A four-state model of the dipole moment μ_z of GeH₂⁻, bounded by hand

GeH₂⁻ lies in the yz plane, with z pointing from Ge along the bisector of its two equal bonds. It has Ge–H = 1.64 Å and ∠HGeH = 91°. Take the Coulomb Hamiltonian Ĥ of 7 electrons (28 more are frozen) in 6 orbitals: 8a₁² 4b₂² 9a₁² 4b₁¹ of Hartree–Fock (ROHF) in aug-cc-pVDZ, and the 2 virtual combinations closest to the STO-3G space. A is the dipole moment μ_z, Σqz over all charges q, about the centre of nuclear charge (in D).

Keep only the ROHF determinant Φ and the normalized parts 4b₂ 9a₁ → 5b₂ 10a₁ of ĤΦ, 4b₂ → 5b₂ of AΦ and 4b₂² → 5b₂² of ĤΦ. In that order, rounding defines a finite model. With rows separated by semicolons, the energy above Φ's, in 0.01 Eh, is
H = [0, 8, 0, 7; 8, 103, 3, −5; 0, 3, 55, 7; 7, −5, 7, 104],
and A = −0.454 + 0.1B, with
B = [0, 0, 38, 0; 0, −15, 20, 0; 38, 20, 27, 38; 0, 0, 38, 54].
Enclose ⟨B⟩ in the lowest eigenvector ψ of H, whose eigenvalue is E₀. Bounds are rounded outwards.

The bounds on s² and 2sΔ, and the second proof's energy U, are rounded up before they are used. Widths and the percentage come from the printed numbers.

Without its first row and column, H has Gershgorin discs that start at 103 − 3 − 5 = 95, 55 − 3 − 7 = 45 and 104 − 5 − 7 = 92. By interlacing, its second eigenvalue is at least β = 45. The discs of B give −69 ≤ B ≤ 123. A trial vector with mean energy U and variance σ² is within an angle of ψ whose sine s obeys s² ≤ σ²/(σ² + (β − U)²). If B has mean b and variance Δ² in it, splitting ψ along and across it gives b − 2sΔ − s²(b + 69) ≤ ⟨B⟩ ≤ b + 2sΔ + s²(123 − b).

Φ itself has U = b = 0, σ² = 8² + 7² = 113 and Δ² = 38² = 1444. So s² ≤ 113/(113 + 45²) ≈ 0.0529, 2sΔ ≤ 17.5, and ⟨B⟩ lies in [−22, 25].

First-order perturbation theory gives (1, −8/103, 0/55, −7/104), and 20 times that rounds to v = (20, −2, 0, −1). Then v·v = 405, Hv = (−23, −41, −13, 46) and Bv = (0, 30, 682, −54), so U = −424/405 ≈ −1.0469, σ² = 4495/405 − U² ≈ 10.003, b = −6/405 ≈ −0.015 and Δ² = 468940/405 − b² ≈ 1158. So s² ≤ 10.003/(10.003 + 46.047²) ≈ 0.00470, 2sΔ ≤ 4.67, and ⟨B⟩ lies in [−6, 6].

Correcting each entry but the first by its residual over H_ii − U gives (20, −2 + 43.1/104, 13/56, −1 − 45/105), and 5 times that rounds to v = (100, −8, 1, −7). Then v·v = 10114, Hv = (−113, 14, −18, 19) and Bv = (38, 140, 3401, −340), so U = −11563/10114 ≈ −1.1432668, σ² = 13650/10114 − U² ≈ 0.042556, b = 8461/10114 ≈ 0.837 and Δ² = 11703445/10114 − b² ≈ 1156. So s² ≤ 0.042556/(0.042556 + 46.143²) ≈ 2.00×10⁻⁵, 2sΔ ≤ 0.305, and ⟨B⟩ lies in [0.53, 1.15].

A second proof needs no gap. If H + λB − L is positive, its mean in ψ gives λ⟨B⟩ ≥ L − E₀ ≥ L − U, with U = −1.14326 from the last v. Each L is just under the lowest eigenvalue of H + λB, found numerically, at the best of 12 round λ of each sign. For λ = 0.005 and L = −1.13921 that matrix is [1.13921, 8, 0.19, 7; 8, 104.06421, 3.1, −5; 0.19, 3.1, 56.27421, 7.19; 7, −5, 7.19, 105.40921]. Eliminating from the last row up, exactly but shown rounded, leaves [0.674355, 8.332039, −0.287473; 8.332039, 103.827039, 3.441052; −0.287473, 3.441052, 55.783778], then [0.672874, 8.349772; 8.349772, 103.614776], and finally 0.672874 − 8.349772²/103.614776 ≈ 9×10⁻⁶. All pivots are positive, so ⟨B⟩ ≥ (−1.13921 + 1.14326)/0.005 = 0.81.

For λ = −0.005 and L = −1.14979 that matrix is [1.14979, 8, −0.19, 7; 8, 104.22479, 2.9, −5; −0.19, 2.9, 56.01479, 6.81; 7, −5, 6.81, 104.87979]. Eliminating from the last row up, exactly but shown rounded, leaves [0.682588, 8.333715, −0.64452; 8.333715, 103.986422, 3.224657; −0.64452, 3.224657, 55.572607], then [0.675113, 8.371114; 8.371114, 103.799308], and finally 0.675113 − 8.371114²/103.799308 ≈ 7×10⁻⁶. All pivots are positive, so ⟨B⟩ ≤ (−1.14979 + 1.14326)/(−0.005) = 1.306.

The second proof's interval is 1.2 times narrower than the first proof's best. Together they put ⟨B⟩ in [0.81, 1.15], and this model's ⟨A⟩ in [−0.373, −0.339] D. Diagonalization (uncertified) gives E₀ = −1.14397, a second eigenvalue of 53.8 against β = 45, and ⟨B⟩ = 1.058, of whose size the width is 32%. With all ²B₁ states of these orbitals, ⟨A⟩ would be −0.37; the bounds cover neither the truncation nor the rounding.